A quantum dot of 20 unit cubes in three layers

Layer 1:
· A · ·
B C D E
F G H ·

Layer 2:
· · · ·
I J K ·
L M N ·

Layer 3:
· · · ·
O P Q ·
R S T ·

Layers are stacked along z, with x to the right and y up the page. Bound the lowest eigenvalue λ of the continuum −∇² in the union of A to T, with ψ = 0 on its surface. Which shared faces matter most to the lower bound?

Bounds are rounded outwards (lower ones down, upper ones up). Gaps and losses come from the printed bounds.

Enlarging the dot lowers λ, so the enclosing 4×3×3 box gives λ ≥ π²(1/16 + 1/9 + 1/9) ≥ 2.810. The ball of the same volume 20, with a radius just under 1.6839, lies lower too (Faber–Krahn), so λ ≥ π²/1.6839² ≥ 3.480. Along a wall-to-wall chord of length ℓ, the kinetic energy is at least π²/ℓ² per unit probability. Summed over the axis-parallel chords through a point, 1/ℓ² is 1/16 + 1/9 + 1/9 = 41/144 in C; 1/9 + 1/9 + 1/9 = 1/3 in G; 1/16 + 1/9 + 1/4 = 61/144 in B and D; 1/9 + 1/9 + 1/4 = 17/36 in F, H, I, J, K, L, M, N, O, P, Q, R, S and T; 1/16 + 1 + 1 = 33/16 in E; 1/9 + 1 + 1 = 19/9 in A. So λ ≥ 41π²/144 ≥ 2.810.

A plane section, which costs at least its own lowest level (certified separately), can replace two of the chords. Each cube then pays for its section and for the chord normal to it.

normal | sections and their lower bounds | a cheapest cube | λ ≥
x | ACGJMPS 3.47; BFILOR, DHKNQT 3.56; E 19.73 | C: 3.47 + π²/16 | 4.08
y | BCDEIJKOPQ 2.17; FGHLMNRST 2.19; A 19.73 | C: 2.17 + π²/9 | 3.26
z | ABCDEFGH 3.20; IJKLMN, OPQRST 3.56 | B: 3.20 + π²/9 | 4.29

The inscribed 3×2×3 box BCDFGHIJKLMNOPQRST gives λ ≤ 17π²/36 ≤ 4.661. A better trial state mixes the normalized ground states of two boxes, each extended by zero: u₁ on BCDFGHIJKLMNOPQRST (3×2×3, level 4.661) and u₂ on ACG (1×3×1, level 20.84). Where they overlap, (∫uᵢuⱼ, ∫∇uᵢ·∇uⱼ) is (0.207, 0.684) for u₁u₂. These are rounded to the safe side, and ψ = 50u₁ + u₂ has ∫ψ² ≥ 2521.7 and ∫|∇ψ|² ≤ 11741.74, so λ ≤ 4.657.

Hersch's method gives each shared face its own number p, and adds p∫ψ² over that face to the energy on one side and −p∫ψ² on the other, which changes nothing in total. Each cube then separates into intervals with these Robin coefficients at their ends (∞ at walls), and λ is at least the lowest cube's level. The table gives each interval's two coefficients and its ground state, with rounded constants and coordinates measured within the cube, and adds up the exact levels, each rounded down.

cube | x ends: ground state | y | z | level ≥
A | (∞, ∞): sin(πx) | (−3.89, ∞): sinh(3.89(1−y)) | (∞, ∞): sin(πz) | 9.869 − 15.107 + 9.869 = 4.631
B | (∞, −0.79): sin(0.777x) | (0.1, ∞): sin(1.63(1−y)) | (∞, −0.51): sin(1.15z) | 0.604 + 2.663 + 1.333 = 4.600
C | (0.79, 0.76): cos(1.17x − 0.59) | (0.02, 3.89): sin(1.27(1−y) + 0.32) | (∞, −0.4): sin(1.26z) | 1.368 + 1.614 + 1.598 = 4.580
D | (−0.76, 3.89): sin(0.291(1−x) + 0.075) | (0.21, ∞): sin(1.69(1−y)) | (∞, −0.38): sin(1.28z) | 0.084 + 2.870 + 1.645 = 4.599
E | (−3.89, ∞): sinh(3.89(1−x)) | (∞, ∞): sin(πy) | (∞, ∞): sin(πz) | −15.107 + 9.869 + 9.869 = 4.631
F | (∞, −0.59): sin(1.06x) | (∞, −0.1): sin(1.50y) | (∞, −0.57): sin(1.09z) | 1.133 + 2.263 + 1.184 = 4.580
G | (0.59, 0.53): cos(1.01x − 0.53) | (∞, −0.02): sin(1.56y) | (∞, −0.59): sin(1.06z) | 1.022 + 2.427 + 1.133 = 4.582
H | (−0.53, ∞): sin(1.13(1−x)) | (∞, −0.21): sin(1.42y) | (∞, −0.53): sin(1.13z) | 1.284 + 2.028 + 1.284 = 4.596
I | (∞, −0.63): sin(1.02x) | (0.02, ∞): sin(1.58(1−y)) | (0.51, 0.64): cos(1.02z − 0.46) | 1.031 + 2.507 + 1.044 = 4.582
J | (0.63, 0.59): cos(1.05x − 0.54) | (0.04, ∞): sin(1.60(1−y)) | (0.4, 0.62): cos(0.964z − 0.39) | 1.105 + 2.546 + 0.930 = 4.581
K | (−0.59, ∞): sin(1.06(1−x)) | (0.04, ∞): sin(1.60(1−y)) | (0.38, 0.63): cos(0.959z − 0.38) | 1.133 + 2.546 + 0.919 = 4.598
L | (∞, −0.61): sin(1.04x) | (∞, −0.02): sin(1.56y) | (0.57, 0.63): cos(1.04z − 0.50) | 1.082 + 2.427 + 1.088 = 4.597
M | (0.61, 0.59): cos(1.04x − 0.53) | (∞, −0.04): sin(1.54y) | (0.59, 0.64): cos(1.06z − 0.51) | 1.088 + 2.386 + 1.113 = 4.587
N | (−0.59, ∞): sin(1.06(1−x)) | (∞, −0.04): sin(1.54y) | (0.53, 0.64): cos(1.03z − 0.47) | 1.133 + 2.386 + 1.062 = 4.581
O | (∞, −0.6): sin(1.05x) | (0, ∞): cos(πy/2) | (−0.64, ∞): sin(1.00(1−z)) | 1.108 + 2.467 + 1.005 = 4.580
P | (0.6, 0.6): cos(1.04x − 0.52) | (−0.01, ∞): sin(1.56(1−y)) | (−0.62, ∞): sin(1.03(1−z)) | 1.089 + 2.447 + 1.057 = 4.593
Q | (−0.6, ∞): sin(1.05(1−x)) | (−0.01, ∞): sin(1.56(1−y)) | (−0.63, ∞): sin(1.02(1−z)) | 1.108 + 2.447 + 1.031 = 4.586
R | (∞, −0.61): sin(1.04x) | (∞, 0): sin(πy/2) | (−0.63, ∞): sin(1.02(1−z)) | 1.082 + 2.467 + 1.031 = 4.580
S | (0.61, 0.6): cos(1.05x − 0.53) | (∞, 0.01): sin(1.58y) | (−0.64, ∞): sin(1.00(1−z)) | 1.097 + 2.487 + 1.005 = 4.589
T | (−0.6, ∞): sin(1.05(1−x)) | (∞, 0.01): sin(1.58y) | (−0.64, ∞): sin(1.00(1−z)) | 1.108 + 2.487 + 1.005 = 4.600

Hence λ ≥ 4.580, set by C, F, O and R, which beats the planes' 4.29. Subdividing tightens this. Each row below uses the optimal p on its grid for the lower bound, and Rayleigh–Ritz with piecewise triquadratic functions for the upper one. Graded parts grow as 1:3:5 from both ends.

parts per side | numbers p | functions | lower | upper | gap/upper | time
1 | 35 | 79 | 4.588 | 4.656 | 1.5% | 20 ms
2 equal | 380 | 919 | 4.600 | 4.630 | 0.65% | 90 ms
4 equal | 3440 | 8719 | 4.611 | 4.626 | 0.32% | 1.5 s
4 graded | 3440 | 8719 | 4.6156 | 4.6244 | 0.19% | 1.6 s
6 graded | 12060 | 31079 | 4.6192 | 4.6236 | 0.095% | 22 s

The undivided cubes give 4.588 with optimal p. Here one face at a time is held at p = 0, a plain Neumann cut, and the others are re-optimized.

face | size of its best p | λ ≥ | loss
A–C | 3.90 | 4.440 | 0.148
I–J | 0.63 | 4.530 | 0.058
M–S | 0.64 | 4.530 | 0.058
J–P | 0.63 | 4.533 | 0.055
J–K | 0.60 | 4.534 | 0.054
L–M | 0.61 | 4.534 | 0.054
G–M | 0.59 | 4.536 | 0.052
M–N | 0.59 | 4.537 | 0.051
B–C | 0.79 | 4.555 | 0.033
C–D | 0.77 | 4.556 | 0.032
D–E | 3.90 | 4.557 | 0.031
C–J | 0.40 | 4.559 | 0.029
N–T | 0.64 | 4.571 | 0.017
K–Q | 0.63 | 4.571 | 0.017

No other face costs more than the last row.